Moment hierarchy for the spin-1/2 XYZ model on a five-coordinated tetragonal net, J = (0.6, 0.2, 1), η = 0.5, Δ = −0.3

Spins 1/2 with Pauli matrices X, Y, Z sit on an infinite five-coordinated tetragonal net. Its 3D cell has eight sites (A1 to A8), and A8(1,0,1) is A8 shifted by (1,0,1) cells. Each cell's 20 bonds form three symmetry classes:
class 1, J₁ = 0.6: A1–A2, A3–A4, A5–A6, A7–A8(1,0,1) (making dimers)
class 2, J₂ = 0.2: A1–A5, A1–A5(−1,0,0), A2–A3, A2–A3(0,1,0), A4–A8, A4–A8(1,0,0), A6–A7, A6–A7(0,1,0) (making chains)
class 3, J₃ = 1: A1–A2(−1,0,0), A1–A2(0,1,0), A3–A4(−1,0,0), A3–A4(0,−1,0), A5–A6(−1,0,0), A5–A6(0,−1,0), A7–A8(0,0,1), A7–A8(1,1,1) (making chains)
H = Σ J (XᵢXⱼ + η YᵢYⱼ + Δ ZᵢZⱼ) counts each bond once, with η = 0.5 and Δ = −0.3. Bound the ground-state energy per site, e.

Bounds and proved ranges are rounded outwards (lower ends down, upper ends up), and a tiny safety margin can shift even round values. Gaps and percentages come from the printed numbers.

Let x₁, x₂, x₃ be the means of ⟨XX⟩ over each class, y₁, y₂, y₃ those of ⟨YY⟩ over each class and z₁, z₂, z₃ those of ⟨ZZ⟩ over each class. Then e = 0.3 x₁ + 0.2 x₂ + x₃ + 0.15 y₁ + 0.1 y₂ + 0.5 y₃ − 0.09 z₁ − 0.06 z₂ − 0.3 z₃. One bond splits into blocks with ZZ = −1 and 1, with levels −0.72, 1.08, −0.48, 0.12 in class 1; −0.24, 0.36, −0.16, 0.04 in class 2; −1.2, 1.8, −0.8, 0.2 in class 3. Term by term, e ≥ −(1/2) × 0.72 − 0.24 − 1.2 = −1.8000.

Any state bounds e from above. These repeat a unit along the given cell vectors, perhaps with commuting or disjoint gates on top, so that interval arithmetic can evaluate them on the infinite lattice.
optimized unit | repeated by | e ≤
eight unentangled spins | (1,0,0) (0,1,0) (0,0,1) | −1.5 + 10⁻⁶
eight spins with 20 commuting gates exp(−iθSᶻSᶻ), one a bond, in local axes | (1,0,0) (0,1,0) (0,0,1) | −1.5058
two 12-site clusters | (1,0,0) (0,3,0) (0,0,1) | −1.5042
two 12-site clusters joined by six 4-site gates | (1,0,0) (0,3,0) (0,0,1) | −1.5057

The matrix ⟨P†Q⟩ over any list of operators is positive semidefinite in every state. A ground state averaged over symmetries keeps its energy, so entries can be equated under translations and 8 point operations, and many vanish or coincide by spin symmetries and time reversal. Optimizing over the remaining entries, or moments, is a semidefinite program, whose dual certificate is verified in interval arithmetic. The list is centred on A1, with 1 included, and reach is the sum of an operator's sites' distances from the centre, in bonds. For example, with A1, A2, A5, A2(−1,0,0) as sites 0 to 3, the matrix's real part includes
P \ Q | X₀ | X₁ | X₂ | iZ₀Y₂ | iZ₀Y₃
X₀ | 1 | x₁ | x₂ | y₂ | y₃
X₁ | x₁ | 1 | ⟨X₁X₂⟩ | 0 | 0
X₂ | x₂ | ⟨X₁X₂⟩ | 1 | −z₂ | 0
iZ₀Y₂ | y₂ | 0 | −z₂ | 1 | ⟨Y₂Y₃⟩
iZ₀Y₃ | y₃ | 0 | 0 | ⟨Y₂Y₃⟩ | 1

rung | operators added (how many) | moments | e ≥ | relative gap to −1.5058 | seconds
1 | X, Y, Z to reach 1 (18); H's own bond strings to reach 1 (15) | 33 | −1.5149 | 0.60% | <0.1
2 | X, Y, Z to reach 3 (177) | 621 | −1.5149 | 0.60% | 0.3
3 | other Pauli strings on bonds to reach 1 (30) | 621 | −1.5076 | 0.12% | 0.4
4 | X, Y, Z to reach 5 (723); other Pauli strings on bonds to reach 3 (150) | 4365 | −1.5072 | 0.093% | 48

Starting from rung 3's −1.5076, each group of operators is either dropped or extended by one shell, and the extensions' gains were used to choose rung 4:
operators | e ≥ if dropped | next reach (how many) | moments | e ≥ if extended
X, Y, Z | −1.5149 | 4 (387) | 1404 | −1.5073
H's own bond strings | −1.5076 | 3 (75) | 1908 | −1.5076
other Pauli strings on bonds | −1.5149 | 3 (150) | 2334 | −1.5073

Rung 4 raises the −1.8000 found by hand to −1.5072, with a separate certificate that isn't printed. So −1.5072 ≤ e ≤ −1.5058. Minimizing and maximizing a mean under rung 3 and e ≤ −1.5058 bounds it too.
symmetry-averaged mean | rung 4, uncertified | best trial state | proved range
x₁ | −0.993 | −0.995 | ≤ −0.980
x₂ | −0.991 | −0.994 | −0.998 to −0.975
x₃ | −0.996 | −0.997 | not run
y₁ | −0.032 | −0.025 | not run
y₂ | −0.010 | −0.007 | not run
y₃ | −0.061 | −0.050 | not run
z₁ | −0.030 | −0.025 | not run
z₂ | −0.009 | −0.007 | not run
z₃ | −0.059 | −0.050 | −0.095 to −0.029
XX on A1–A3(0,1,0) (2 steps) | 0.991 | not run | 0.975 to 0.998
XX on A1–A1(1,0,0) (2 steps) | 0.992 | not run | 0.979 to 0.998
XX on A1–A2(−1,1,0) (3 steps) | −0.992 | not run | ≤ −0.977
XX on A1–A5(0,1,0) (3 steps) | −0.991 | not run | not run
XX on A1–A1(1,−1,0) (4 steps) | 0.991 | not run | not run

At other values of Δ, rung 3 and a state with commuting gates, its repeating unit and angles chosen afresh for each row, give these bounds, beside some of the rung's uncertified means:
Δ | e ≥ | e ≤ | relative gap | z₁ | z₂ | z₃ | XX on A1–A3(0,1,0)
−0.9 | −1.5421 | −1.5233 | 1.2% | 0.14 | 0.08 | 0.21 | 0.91
−0.7 | −1.5089 | −1.5058 | 0.21% | 0.05 | 0.02 | 0.08 | 0.99
−0.5 | −1.5001 | −1.4999 | 0.013% | 0.00 | 0.00 | 0.00 | 1.00
−0.1 | −1.5291 | −1.5233 | 0.38% | −0.06 | −0.02 | −0.12 | 0.97
0.1 | −1.5636 | −1.5518 | 0.76% | −0.09 | −0.03 | −0.17 | 0.93
0.5 | −1.6730 | −1.6388 | 2.1% | −0.16 | −0.06 | −0.29 | 0.81